Moment hierarchy for the spin-1/2 anisotropic XY model on a bond-depleted honeycomb lattice, J = (1, 0.6, 0.8, 0.5), η = 0.5

Spins 1/2 with Pauli matrices X, Y, Z sit on an infinite honeycomb lattice with 1/12 of its bonds removed. Its 2D cell has eight sites (A1, A2, B1 to B4, C1, C2), and C1(0,1) is C1 shifted by (0,1) cells. Each cell's eleven bonds form four symmetry classes:
class 1, J₁ = 1: A1–A2 (making dimers)
class 2, J₂ = 0.6: B1–B2, B3–B4 (making dimers)
class 3, J₃ = 0.8: B1–C1(0,1), B2–C2, B3–C1, B4–C2 (making three-site paths)
class 4, J₄ = 0.5: A1–B1, A1–B3, A2–B2(−1,0), A2–B4(−1,1) (making three-site paths)
H = Σ J (XᵢXⱼ + η YᵢYⱼ) counts each bond once, with η = 0.5. Bound the ground-state energy per site, e.

Bounds and proved ranges are rounded outwards (lower ends down, upper ends up). Gaps and percentages come from the printed numbers.

Let x₁, x₂, x₃, x₄ be the means of ⟨XX⟩ over each class and y₁, y₂, y₃, y₄ those of ⟨YY⟩ over each class. Then e = 0.125 x₁ + 0.15 x₂ + 0.4 x₃ + 0.25 x₄ + 0.0625 y₁ + 0.075 y₂ + 0.2 y₃ + 0.125 y₄. One bond splits into blocks with ZZ = −1 and 1, with levels −1.5, 1.5, −0.5, 0.5 in class 1; −0.9, 0.9, −0.3, 0.3 in class 2; −1.2, 1.2, −0.4, 0.4 in class 3; −0.75, 0.75, −0.25, 0.25 in class 4. Term by term, e ≥ −(1/8) × 1.5 − (1/4) × 0.9 − (1/2) × 1.2 − (1/2) × 0.75 = −1.3875.

Any state bounds e from above. These repeat a unit along the given cell vectors, perhaps with commuting or disjoint gates on top, so that interval arithmetic can evaluate them on the infinite lattice.
optimized unit | repeated by | e ≤
eight unentangled spins | (1,0) (0,1) | −0.925 + 10⁻⁶
eight spins with 11 commuting gates exp(−iθSᶻSᶻ), one a bond, in local axes | (1,0) (0,1) | −0.9624
one 16-site cluster | (1,0) (1,−2) | −0.9600
one 13-site and one 11-site cluster joined by three 4-site and one 3-site gate | (1,0) (1,−3) | −0.9632

The matrix ⟨P†Q⟩ over any list of operators is positive semidefinite in every state. A ground state averaged over symmetries keeps its energy, so entries can be equated under translations and 4 point operations, and many vanish or coincide by spin symmetries and time reversal. Optimizing over the remaining entries, or moments, is a semidefinite program, whose dual certificate is verified in interval arithmetic. Lists are centred on A1, B1 and C1, with 1 included, and reach is the sum of an operator's sites' distances from the centre, in bonds. For example, with A1, A2, B1, B3 as sites 0 to 3, the matrix's real part includes
P \ Q | X₀ | X₁ | X₂ | iZ₀Y₂ | iZ₀Y₃
X₀ | 1 | x₁ | x₄ | y₄ | y₄
X₁ | x₁ | 1 | ⟨X₁X₂⟩ | 0 | 0
X₂ | x₄ | ⟨X₁X₂⟩ | 1 | −⟨Z₀Z₂⟩ | 0
iZ₀Y₂ | y₄ | 0 | −⟨Z₀Z₂⟩ | 1 | ⟨Y₂Y₃⟩
iZ₀Y₃ | y₄ | 0 | 0 | ⟨Y₂Y₃⟩ | 1

rung | operators added (how many at each centre) | moments | e ≥ | relative gap to −0.9632 | seconds
1 | X, Y, Z to reach 1 (12+12+9); H's own bond strings to reach 1 (6+6+4) | 30 | −1.0342 | 7.4% | <0.1
2 | X, Y, Z to reach 2 (30+27+21); H's own bond strings to reach 3 (18+16+12) | 197 | −1.0342 | 7.4% | <0.1
3 | other Pauli strings on bonds to reach 1 (21+21+14) | 233 | −0.9842 | 2.2% | <0.1
4 | products of spins two steps apart to reach 2 (81+72+45) | 804 | −0.9740 | 1.1% | 0.3
5 | three-spin products to reach 2 (81+81+27) | 804 | −0.9722 | 0.93% | 0.3
6 | X, Y, Z to reach 3 (57+48+42); H's own bond strings to reach 7 (66+56+50); other Pauli strings on bonds to reach 3 (63+56+42); three-spin products to reach 3 (243+216+135) | 4282 | −0.9652 | 0.21% | 18
Three-spin products live on connected triples.

Starting from rung 5's −0.9722, each group of operators is either dropped or extended by one shell, and the extensions' gains were used to choose rung 6:
operators | e ≥ if dropped | next reach (how many) | moments | e ≥ if extended
X, Y, Z | −0.9722 | 3 (57+48+42) | 1537 | −0.9704
H's own bond strings | −0.9727 | 5 (38+34+28) | 1413 | −0.9681
other Pauli strings on bonds | −0.9724 | 3 (63+56+42) | 1611 | −0.9692
products of spins two steps apart | −0.9761 | not run | – | –
three-spin products | −0.9740 | 3 (243+216+135) | 1611 | −0.9671
Dropping products of spins two steps apart costs most, 0.0039 or 43% of that rung's gap. Of the extensions that were run, that of three-spin products gains most, 0.0051 or 57% of that rung's gap. Adding other Pauli strings on bonds gained 0.05 at first, but only 0.0002 of that is lost by dropping them now.

Rung 6 raises the −1.3875 found by hand to −0.9652, with a separate certificate that isn't printed. So −0.9652 ≤ e ≤ −0.9632. Diagonalizing 16 sites with periods (2,−1) (0,1) gives an uncertified −0.9646. Minimizing and maximizing a mean under rung 5 and e ≤ −0.9632 bounds it too.
symmetry-averaged mean | rung 6, uncertified | best trial state | proved range
x₁ | −0.981 | −0.986 | ≤ −0.881
x₂ | −0.942 | −0.949 | −0.983 to −0.827
x₃ | −0.962 | −0.967 | not run
x₄ | −0.928 | −0.936 | not run
y₁ | −0.267 | −0.250 | not run
y₂ | −0.134 | −0.118 | not run
y₃ | −0.225 | −0.211 | not run
y₄ | −0.101 | −0.080 | −0.264 to 0.004
XX on A1–B2 (2 steps) | 0.920 | not run | 0.754 to 0.971
XX on A1–C1 (2 steps) | 0.909 | not run | 0.744 to 0.967
XX on A1–C2 (3 steps) | −0.909 | not run | −0.980 to −0.686
XX on A1–C2(−1,0) (3 steps) | −0.909 | not run | not run
XX on A1–B2(0,−1) (4 steps) | 0.922 | not run | not run

At other values of η, rung 5 and a state with commuting gates, its repeating unit and angles chosen afresh for each row, give these bounds, beside some of the rung's uncertified means:
η | e ≥ | e ≤ | relative gap | y₁ | y₂ | y₃ | y₄ | XX on A1–B2
−0.1 | −0.9267 | −0.9265 | 0.022% | 0.05 | 0.02 | 0.04 | 0.02 | 1.00
0.1 | −0.9267 | −0.9265 | 0.022% | −0.05 | −0.02 | −0.04 | −0.02 | 1.00
0.3 | −0.9407 | −0.9387 | 0.21% | −0.18 | −0.09 | −0.15 | −0.07 | 0.97
0.7 | −1.0251 | −0.9965 | 2.9% | −0.49 | −0.30 | −0.41 | −0.23 | 0.76
0.9 | −1.1053 | −1.0394 | 6.3% | −0.67 | −0.47 | −0.58 | −0.39 | 0.54
1.3 | −1.3641 | −1.3135 | 3.9% | −0.91 | −0.79 | −0.86 | −0.74 | 0.15